Handy–Bessis bounds for the potential 1/r − 2r² + 0.5r⁶ (three dimensions, ℓ = 0)

A particle in three dimensions has H = p² + V(r), with V = 1/r − 2r² + 0.5r⁶ and ħ = 2m = 1. Its angular momentum is ℓ = 0. Bound the lowest level of this sector, E₀.

Bounds, including derived ones, are rounded outwards (lower ones down, upper ones up). Widths and widening factors come from the printed numbers.

The reduced radial function u obeys −u″ + Uu = Eu, with U = V, and vanishes at the origin like r. The lowest state has no node, so μₜ = ∫rᵗ Gu dr, with G = r, are the moments of a positive measure. For a test function Gh, (H − E)Gh = GR with
  R = −h″ − 2r⁻¹h′ + (0.5r⁶ − 2r² + r⁻¹ − E)h.
At E = E₀, ∫GRu dr = 0. Taking h = rᵗ gives
  0.5μₜ₊₆ − 2μₜ₊₂ − Eμₜ + μₜ₋₁ − t(t + 1)μₜ₋₂ = 0
With μ₀ = 1, in terms of E, μ₁, μ₋₁, μ₂, μ₃, μ₄ and μ₅,
  μ₆ = 2E − 2μ₋₁ + 4μ₂
  μ₇ = −2 + 2Eμ₁ + 4μ₋₁ + 4μ₃
  μ₈ = 12 − 2μ₁ + 2Eμ₂ + 4μ₄
  μ₉ = 24μ₁ − 2μ₂ + 2Eμ₃ + 4μ₅

Their Hankel matrix must be positive, also when weighted by r⁻¹. For instance,
  μ₄μ₆ − μ₅² = 2Eμ₄ + 4μ₂μ₄ − 2μ₄μ₋₁ − μ₅² ≥ 0
  μ₅μ₇ − μ₆² = −4E² − 16Eμ₂ − 2μ₅ + 8Eμ₋₁ + 2Eμ₁μ₅ − 16μ₂² + 16μ₂μ₋₁ + 4μ₃μ₅ + 4μ₅μ₋₁ − 4μ₋₁² ≥ 0
Where that fails, some h has R > 0, which the integral above forbids at E₀. At E = 0.6,
  h = r² − 5r + 6.4
  h′ = 2r − 5
  h″ = 2
  R = 0.5r⁸ − 2.5r⁷ + 3.2r⁶ − 2r⁴ + 10r³ − 13.4r² + 4r − 14.84 + 16.4r⁻¹
R is positive for r > 0, with minimum 0.21 at r ≈ 1.21. As h > 0 too, the local energy E + R/h exceeds E, and E₀ > 0.6 (Barta).
At E = 5,
  h = r⁴ − 7r³ + 16r² − 11r − 2.05
  h′ = 4r³ − 21r² + 32r − 11
  h″ = 12r² − 42r + 32
  R = 0.5r¹⁰ − 3.5r⁹ + 8r⁸ − 5.5r⁷ − 3.025r⁶ + 14r⁵ − 37r⁴ + 58r³ − 102.9r² + 155r − 96.75 + 19.95r⁻¹
R is positive for r > 0, with minimum 0.23 at r ≈ 0.496. Here h changes sign at r ≈ 2.06. Kept only where h < 0, so that hR < 0, the test function is a trial state of energy below E, so E₀ < 5.
The table has the best bounds found as more moments are used, each with an exactly checked h. Diagonalization guides the search for E. The interval's width is relative to the first excitation energy in this sector, E₁ − E₀ ≈ 8.53.

moments up to | matrix size | E₀ | width | seconds
r⁶ | 4 | ≥ −0.7 | — | 0.02
r⁸ | 5 | ≥ 0.8 | — | 0.02
r¹⁰ | 6 | [2.3, 4.6] | 0.27 | 0.03
r¹² | 7 | [2.54, 3.18] | 0.075 | 0.03
r¹⁴ | 8 | [2.925, 3.11] | 0.022 | 0.04
r¹⁶ | 9 | [2.928, 2.975] | 0.0055 | 0.06
r²⁰ | 11 | [2.9630, 2.9658] | 3.3×10⁻⁴ | 0.09
r²⁴ | 13 | [2.96494, 2.96508] | 1.6×10⁻⁵ | 0.1
r²⁸ | 15 | [2.9650052, 2.9650128] | 8.9×10⁻⁷ | 0.2
r³² | 17 | [2.96500772, 2.96500809] | 4.3×10⁻⁸ | 0.3

With moments up to r¹²: leaving out the matrix weighted by r⁻¹ widens the interval to [−0.3, 4.7], by a factor of 7.8. Any positive factor may multiply both the measure and the test function, which changes the recursion. With moments up to r¹², and factors scaled to the diagonalized state's size:

factor | E₀ | width
exp(−0.6r) | [2.48, 3.14] | 0.077
exp(−1.5r) | [2.66, 3.6] | 0.11
exp(−4r) | [1.9, 3.39] | 0.17
exp(−0.3r²) | [2.71, 3.12] | 0.048
exp(−0.7r²) | [2.90, 3.25] | 0.041
exp(−2r²) | [2.88, 3.7] | 0.096

With the factor exp(−0.7r²),
  R = −h″ + (2.8r − 2r⁻¹)h′ + (0.5r⁶ − 3.96r² + 4.2 + r⁻¹ − E)h
  0.5μₜ₊₆ − 3.96μₜ₊₂ + [1.4(2t + 3) − E]μₜ + μₜ₋₁ − t(t + 1)μₜ₋₂ = 0
At E = 2.88,
  h = r⁶ − 5r⁵ + 8.8r⁴ − 8r³ + 4.85r² − 0.25r + 2.07
  h′ = 6r⁵ − 25r⁴ + 35.2r³ − 24r² + 9.7r − 0.25
  h″ = 30r⁴ − 100r³ + 105.6r² − 48r + 9.7
  R = 0.5r¹² − 2.5r¹¹ + 4.4r¹⁰ − 4r⁹ − 1.535r⁸ + 19.675r⁷ − 15.693r⁶ − 43.92r⁵ + 43.97r⁴ + 82.03r³ − 158.6352r² + 99.82r − 26.6176 + 2.57r⁻¹
R is positive for r > 0, with minimum 0.028 at r ≈ 1.26. Also h > 0, so E₀ > 2.88.
At E = 3,
  h = r⁸ − 8r⁷ + 25r⁶ − 40r⁵ + 37.6r⁴ − 21r³ + 5.22r² − 2.8r − 3.42
  h′ = 8r⁷ − 56r⁶ + 150r⁵ − 200r⁴ + 150.4r³ − 63r² + 10.44r − 2.8
  h″ = 56r⁶ − 336r⁵ + 750r⁴ − 800r³ + 451.2r² − 126r + 10.44
  R = 0.5r¹⁴ − 4r¹³ + 12.5r¹² − 20r¹¹ + 14.84r¹⁰ + 21.18r⁹ − 72.79r⁸ − 8.4r⁷ + 219.394r⁶ − 51.84r⁵ − 644.4312r⁴ + 1047.088r³ − 723.9608r² + 246.02r − 38.224 + 2.18r⁻¹
R is positive for r > 0, with minimum 0.0091 at r ≈ 0.672. Here h changes sign at r ≈ 2.29, so E₀ < 3.

moments up to | E₀ with this factor | width | seconds
r⁶ | ≥ 0.6 | — | 0.02
r⁸ | [1.6, 5.0] | 0.40 | 0.03
r¹⁰ | [2.1, 3.43] | 0.16 | 0.03
r¹² | [2.90, 3.25] | 0.041 | 0.04
r¹⁴ | [2.90, 2.987] | 0.010 | 0.05
r¹⁶ | [2.956, 2.975] | 0.0022 | 0.06
r²⁰ | [2.9642, 2.96521] | 1.2×10⁻⁴ | 0.1
r²⁴ | [2.964974, 2.965021] | 5.5×10⁻⁶ | 0.2
r²⁸ | [2.9650070, 2.9650092] | 2.6×10⁻⁷ | 0.2

Together, these bounds put E₀ in [2.96500772, 2.96500809]. E₀ is concave in the coefficient of r⁶ in V, with slope ⟨r⁶⟩. The same method gives E₀ ≥ 2.8207988 at 0.46 and E₀ ≥ 3.0980806 at 0.54. The chords to E₀ ≤ 2.96500809 at 0.5 put ⟨r⁶⟩ in [3.32, 3.61], and diagonalization gives 3.46.

Let E* be the lowest level for ℓ = 1. With test functions r² exp(−0.7r²) h,
  R = −h″ + (2.8r − 4r⁻¹)h′ + (0.5r⁶ − 3.96r² + 7 + r⁻¹ − E)h
  0.5μₜ₊₆ − 3.96μₜ₊₂ + [1.4(2t + 5) − E]μₜ + μₜ₋₁ − t(t + 3)μₜ₋₂ = 0
  μ₆ = −14 + 2E − 2μ₋₁ + 7.92μ₂
  μ₇ = −2 − 19.6μ₁ + 2Eμ₁ + 8μ₋₁ + 7.92μ₃
  μ₈ = 20 − 2μ₁ − 25.2μ₂ + 2Eμ₂ + 7.92μ₄
At E = 5,
  h = r⁴ − 5.5r³ + 9.7r² − 6.76r + 3.4
  h′ = 4r³ − 16.5r² + 19.4r − 6.76
  h″ = 12r² − 33r + 19.4
  R = 0.5r¹⁰ − 2.75r⁹ + 4.85r⁸ − 3.38r⁷ − 2.26r⁶ + 21.78r⁵ − 25.212r⁴ − 29.4304r³ + 26.756r² + 76.252r − 96.96 + 30.44r⁻¹
R is positive for r > 0, with minimum 0.078 at r ≈ 1.39. Also h > 0, so E* > 5.
At E = 5.75,
  h = r⁶ − 9r⁵ + 30r⁴ − 46.5r³ + 38r² − 18.1r − 0.7
  h′ = 6r⁵ − 45r⁴ + 120r³ − 139.5r² + 76r − 18.1
  h″ = 30r⁴ − 180r³ + 360r² − 279r + 76
  R = 0.5r¹² − 4.5r¹¹ + 15r¹⁰ − 23.25r⁹ + 15.04r⁸ + 26.59r⁷ − 101.1r⁶ + 47.89r⁵ + 160.02r⁴ + 12.951r³ − 623.428r² + 801.695r − 398.975 + 71.7r⁻¹
R is positive for r > 0, with minimum 0.098 at r ≈ 1.05. Here h changes sign at r ≈ 2.12, so E* < 5.75.
Moments up to r²⁸ put E* in [5.4955550, 5.49555666], and E* − E₀ in [2.53054691, 2.53054894].